The best shape of cluster for the Hubbard model on the square bilayer at n = 5/8

Spin-½ electrons move on an infinite two-dimensional lattice with sites A and B in each cell. Each cell's bonds, with the far end's cell offset in brackets, are of two types:
  α: A–A(1,0), B–B(1,0), A–A(0,1), B–B(0,1)
  β (between the layers): A–B
Each site has five bonds.

  H = −Σ_bonds t T_ij + Σ_sites U d_i,

with T_ij = Σ_σ (c†_iσ c_jσ + h.c.), n_i = n_i↑ + n_i↓ and d_i = n_i↑ n_i↓. Here t = 1 and U = 8. There are n = 5/8 electrons per site, or 5/4 per cell, and e is the ground-state energy per site.

Which of these clusters of five sites gives the highest lower bound on e? Sites are named by position, so B10 is site B of cell (1,0).
  (a) A00 B00 A01 A11 A12
  (b) A01 B01 A02 A10 A11
  (c) A01 B01 A10 A11 A12
  (d) A00 A01 B01 A02 A11
  (e) A00 A01 B01 A02 B11
  (f) A00 B00 A01 B10 A11
  (g) A00 B00 A01 A11 B11
  (h) A00 B00 A01 A10 A11
  (i) A00 B00 A01 B01 A10

Bounds are rounded outwards (lower ones down, upper ones up). Gaps come from the printed numbers.

Averaging a ground state over the lattice's symmetries keeps its energy and gives equivalent terms equal means. All sites are equivalent. So if a cluster operator h has the same total coefficient, for each type of term, as one cell of H − μ Σ n_i, then 2e − 1.25μ = ⟨h⟩, which is at least the lowest level λ of h over all sectors of particle number and Sᶻ. Each bound has its own best μ, and a cluster's means refer to a mixture of the lowest states of h with the right density. A cell has four α bonds and one β bond, so with the sites numbered as listed, equal weights are:
cluster | bonds | shape | weight of a bond (α, β) | of a site
(a) | α 13 34 45, β 12 | path | 4/3, 1 | 2/5
(b) | α 13 15 45, β 12 | tree | 4/3, 1 | 2/5
(c) | α 14 34 45, β 12 | tree | 4/3, 1 | 2/5
(d) | α 12 24 25, β 23 | star | 4/3, 1 | 2/5
(e) | α 12 24 35, β 23 | tree | 4/3, 1 | 2/5
(f) | α 13 24 35, β 12 | path | 4/3, 1 | 2/5
(g) | α 13 34, β 12 45 | path | 2, 1/2 | 2/5
(h) | α 13 14 35 45, β 12 | 4-ring, one dangling site | 1, 1 | 2/5
(i) | α 13 15 24, β 12 34 | 4-ring, one dangling site | 4/3, 1/2 | 2/5

Upper bounds come from trial states. Uncorrelated sites, filled at random so as to minimize just the on-site terms, have energy 0. A Hartree–Fock state in a doubled cell (local spins up to 0.24, hardly any net spin) gives e ≤ −0.9513. Separate strips holding 4/5 of the bonds, in matrix-product states of bond dimension 120, give e ≤ −1.0189. A gap is the distance from a lower bound to −1.0189, relative to the energy 1.0189 gained over the uncorrelated sites.

Each bound is at its best μ. N lists the particle numbers in one optimal mixture, with uncertified probabilities.
cluster | equal weights | optimized weights | gap | N | seconds
(a) | −2.3398 | −2.2511 | 121% | 3 (0.875), 4 (0.125) | 0.2
(b) | −2.2890 | −2.1008 | 106% | 3 (0.875), 4 (0.125) | 0.2
(c) | −2.2885 | −2.1053 | 107% | 3 (0.875), 4 (0.125) | 0.2
(d) | −2.0529 | −1.8704 | 84% | 2 (0.40), 3 (0.07), 4 (0.53) | 0.2
(e) | −2.3371 | −2.2363 | 119% | 3 (0.875), 4 (0.125) | 0.2
(f) | −2.3604 | −2.2934 | 125% | 3 (0.875), 4 (0.125) | 0.2
(g) | −2.5435 | −2.2890 | 125% | 3 (0.875), 4 (0.125) | 0.1
(h) | −2.0296 | −1.9373 | 90% | 3 (0.875), 4 (0.125) | 0.2
(i) | −2.2507 | −2.1520 | 111% | 3 (0.875), 4 (0.125) | 0.3

Cluster (d) is best after optimization, while with equal weights (h) is best. More bonds do not settle it: (h) has 5, against 4 in (d). Reweighting helps (g) most, by 0.2545.

The weights of (f), at μ = −0.98, round to
  h = −2.08 T_13 − 0.77 T_24 − 1.15 T_35 − T_12 + 5.04 d_1 + 2.5 d_2 + 6.41 d_3 + 0.76 d_4 + 1.29 d_5 + 0.58 n_1 + 0.22 n_2 + 0.74 n_3 + 0.19 n_4 + 0.23 n_5.
With 0, 1, 2, … electrons the lowest levels are about 0.00, −1.98, −3.07, −3.361, −3.365, −2.41, −1.03, 1.31, 4.45, 11.14, 19.92. The proved minimum gives e ≥ [−3.3651 − 0.98 × 1.25]/2 ≥ −2.2951. A separate certificate, not shown, has less rounded coefficients, and its own minimum over all particle numbers gives −2.2934.

The weights of (h), at μ = 0.72, round to
  h = −2.48(T_13 + T_14)/2 − 1.52(T_35 + T_45)/2 − T_12 + 7.01 d_1 + 0.24 d_2 + 6.34(d_3 + d_4)/2 + 2.41 d_5 − 0.22 n_1 + 0.24 n_2 − 1.28(n_3 + n_4)/2 − 0.18 n_5.
The levels are about 0.00, −2.62, −4.55, −4.775, −4.774, −4.64, −3.50, −1.39, 1.04, 5.55, 13.12. The proved minimum gives e ≥ [−4.7746 + 0.72 × 1.25]/2 = −1.9373.

For (d), at μ = 0.33, h is the sum over rows of the coefficient times the average of the operators.
operators | equal share | mean at equal shares (uncertified) | optimized coefficient, rounded
d_i, total 16:
  d_1, d_4, d_5 | 3/5 | 0.01 | 5.07
  d_2 | 1/5 | 0.13 | 10.42
  d_3 | 1/5 | 0.02 | 0.51
n_i, total −0.66:
  n_1, n_4, n_5 | 3/5 | 0.45 | −0.56
  n_2 | 1/5 | 0.82 | −0.06
  n_3 | 1/5 | 0.94 | −0.04
The terms that leave no choice add −4(T_12 + T_24 + T_25)/3 − T_23.
The levels are about 0.00, −2.63, −4.156, −4.152, −4.151, −3.93, −3.32, −1.96, −0.59, 3.66, 14.68. The proved minimum gives e ≥ [−4.1561 + 0.33 × 1.25]/2 = −1.8718. A separate certificate with less rounded coefficients gives −1.8704. Equal weights let ⟨n_3⟩ exceed ⟨n_1⟩ by 0.49, and the optimum brings both to about 0.63.

The gap 0.8515 of (d) splits among the terms of H by the difference of their uncertified means:
term | coefficient per site | mean in the bound | in the best trial state | part of the gap
T_ij on α bonds | −2 | 0.88845 | 0.43390 | 0.909
T_ij on β bonds | −0.5 | 0.71950 | 0.61603 | 0.052
d_i | 8 | 0.03329 | 0.01961 | −0.109

Two shapes can share H, each adding its own λ. Pairing (d) with (a), (b), (c), (e), (f), (g), (h) or (i) gains nothing at this precision.

Result: −1.8704 ≤ e ≤ −1.0189, a gap of 84%. The lower bound comes from the separate certificate for cluster (d). The best mean-field energy found, −0.9513, is too high by 0.0676 to 0.9191.

With U tripled, the optimized bounds become (a) −1.8936, (b) −1.7870, (c) −1.7891, (d) −1.6002, (e) −1.8901, (f) −1.9336, (g) −1.9240, (h) −1.6667 and (i) −1.8146, so the lead is unchanged.